Matching powers in a factorization for a four-term power-law potential in two dimensions

A particle in two dimensions has H = −∇² + V with V = 4r⁴ + 4r² − 18r − 7/r (ħ²/2m = 1). E₀ is its lowest energy with angular momentum ℓ = 3. Choose the factorization so as to cancel as much of V as possible. Does it give E₀ exactly?

Bounds are rounded outwards (lower ones down, upper ones up). Percentages come from the rounded numbers as printed.

Writing ψ = r³e^(3iθ)f(r) makes f a radial function in 8 dimensions, with ∇²f = f″ + 7f′/r and weight r⁷.

For real W(r), integrating ‖f′ + Wf‖² by parts gives H = A†A + U, with A = d/dr + W and U = V + div W − W², where div W = W′ + 7W/r (it is enough to treat f that vanish near r = 0). As A†A ≥ 0, E₀ ≥ inf U, and a number lies under U if the difference can be written with no negative term. Take W = ar² + br + k, and cancel the coefficients in U of
  r⁴: 4 − a² = 0, take a = 2
  r³: −2ab = −4b = 0, so b = 0
  r²: −2ak − b² + 4 = 4 − 4k = 0, so k = 1

With W = 2r² + 1,
  div W = 18r + 7/r and W² = 4r⁴ + 4r² + 1
  U = −1
is constant. A annihilates χ = exp(−∫W), and χ = e^(−2r³/3 − r) has finite energy. So E₀ = −1 exactly.

For comparison: the state f = e^(−a²r²/2) has ⟨rⁿ⁺²⟩/⟨rⁿ⟩ = (n + 8)/(2a²) and ⟨r⟩ = 35√π/(32a), and kinetic energy 4a². So ⟨H⟩ = 4a² + 80/a⁴ + 16/a² − 315√π/(16a) − 35√π·a/16, which has a minimum near a = 1.82, and a = 9/5 gives E₀ ≤ 324/25 + 50000/6561 + 400/81 − 175√π/16 − 63√π/16 < −0.84. That is too high by 1.2% of the kinetic energy (13.2).